Lower bounds from smaller clusters, for charges (−1, +3, −1, −1) of masses (2, 1, 1, 1)

Four point charges move in continuous three-dimensional space, with H = Σ pᵢ²/2mᵢ + Σᵢ<ⱼ qᵢqⱼ/rᵢⱼ and ħ = 1. Particles 1 to 4 have charges −1, +3, −1, −1 and masses 2, 1, 1, 1. E is the bottom of the spectrum, at zero total momentum, with identical particles symmetric in space. Labels such as 12 name groups of particles. Bound E by splitting H.

Bounds are rounded outwards (lower ones down, upper ones up). Gaps, and percentages of them, come from the printed numbers.

If H is split into pieces, E is at least the sum of their ground energies. An attraction −g/r with kinetic energy νk²/2, where the momentum k is conjugate to the separation, has the ground energy −g²/(2ν). An isolated pair has ν = 1/mᵢ + 1/mⱼ:
attracting pairs | g | ν | energy alone
12 | 3 | 1.5 | −3
23, 24 | 3 | 2 | −2.25

Drop the repulsions (13, 14, 34) and divide each particle's kinetic energy equally among its attractions. Rounded down, the pairs get ν₁₂ = 5/6; ν₂₃ = ν₂₄ = 4/3, so E ≥ −½[9/(5/6) + 2 × 9/(4/3)] = −12.150. Better, particle 2 gives 0.66 to 12, 0.17 to 23 and 0.17 to 24. Then ν₁₂ = 1.16; ν₂₃ = ν₂₄ = 1.17, and E ≥ −½[9/1.16 + 2 × 9/1.17] ≥ −11.572.

At zero total momentum p₁ can be eliminated, and any combination Σcₙpₙ with cⱼ − cᵢ = 1 (and c₁ = 0) is conjugate to the separation of i and j. A semidefinite program picks
k₁₂ = p₂ + 0.611p₃ + 0.611p₄, ν₁₂ = 1.315
k₂₃ = −0.231p₂ + 0.769p₃ + 0.003p₄, ν₂₃ = 1.704
k₂₄ = −0.231p₂ + 0.003p₃ + 0.769p₄, ν₂₄ = 1.704
To three decimals, Σνk² is 1.497p₂² + 1.499p₃² + 1.499p₄² + 0.999p₂·p₃ + 0.999p₂·p₄ + 0.998p₃·p₄, and twice the kinetic energy is 1.5p₂² + 1.5p₃² + 1.5p₄² + p₂·p₃ + p₂·p₄ + p₃·p₄. Unrounded, the latter minus the former is positive semidefinite. So E ≥ −½[9/1.315 + 2 × 9/1.704] ≥ −8.704.

A triple can also keep part of a repulsion. Each takes a positive part of the kinetic form, which fixes its three ν (rounded here, with their shares of the isolated values; the rest of each is spent in triples that lack that pair). Its energy is at least inf (hφ)/φ for its Hamiltonian h and any φ > 0 (Barta). Here log φ is a polynomial of 255 terms in compactified distances, and Bernstein expansions verify the infimum. With optimized shares:
123 (and likewise 124): potential −1.5/r₁₂ − 1.59/r₂₃ + 1/r₁₃, with ν₁₂ = 0.7331 (49%), ν₂₃ = 0.9976 (50%), ν₁₃ = 0.5161 (34%). Its pair 12 alone would have −1.535, and the triple is above −1.9391.
234: potential −1.41/r₂₃ − 1.41/r₂₄ + 1/r₃₄, with ν₂₃ = 0.9239 (46%), ν₂₄ = 0.9239 (46%), ν₃₄ = 0.7760 (39%). Its pair 23 alone would have −1.076, and the triple is above −1.3778.
So E ≥ −2 × 1.9391 − 1.3778 ≥ −5.256.

From above, 200 correlated Gaussians give E ≤ −5.128, in ball arithmetic. Relative to that energy:
pieces | E ≥ | gap | seconds
pairs, equal shares | −12.150 | 137% | –
pairs, tuned shares | −11.572 | 126% | –
pairs, mixed momenta | −8.704 | 70% | 0.03
triples | −5.256 | 2.5% | 47
Thus −5.256 ≤ E ≤ −5.128, from the row for triples. Triples close 96% of the gap that pairs leave.

The rest is uncertified. The triples' own trial energies add up to −5.239, so up to about 13% of their gap comes from bounding them, and the rest from the splitting. With the repulsions dropped, the best triples would give about −8.57. In the Gaussian state the repulsion is 1.88 (13, 14) and 0.727 (34), or 73% of the pairs' gap of 3.576. Each triple's mean in that state exceeds its bound. The last column is the loss, relative to |E|, of the best splitting without that triple and its copies.
triple | mean | excess, over all copies | loss without it
123 (×2) | −1.8954 | 0.0874 | 45%
234 | −1.3380 | 0.0398 | 16%

The relaxations' optimal ⟨1/r⟩, beside the Gaussian state's:
pairs | coupling | pairs' optimum | triples' optimum | Gaussians
12 | −3 | 2.28 | 1.9 | 1.89
13, 14 | +1 | dropped | 0.90 | 0.939
23, 24 | −3 | 1.76 | 1.2 | 1.20
34 | +1 | dropped | 0.69 | 0.727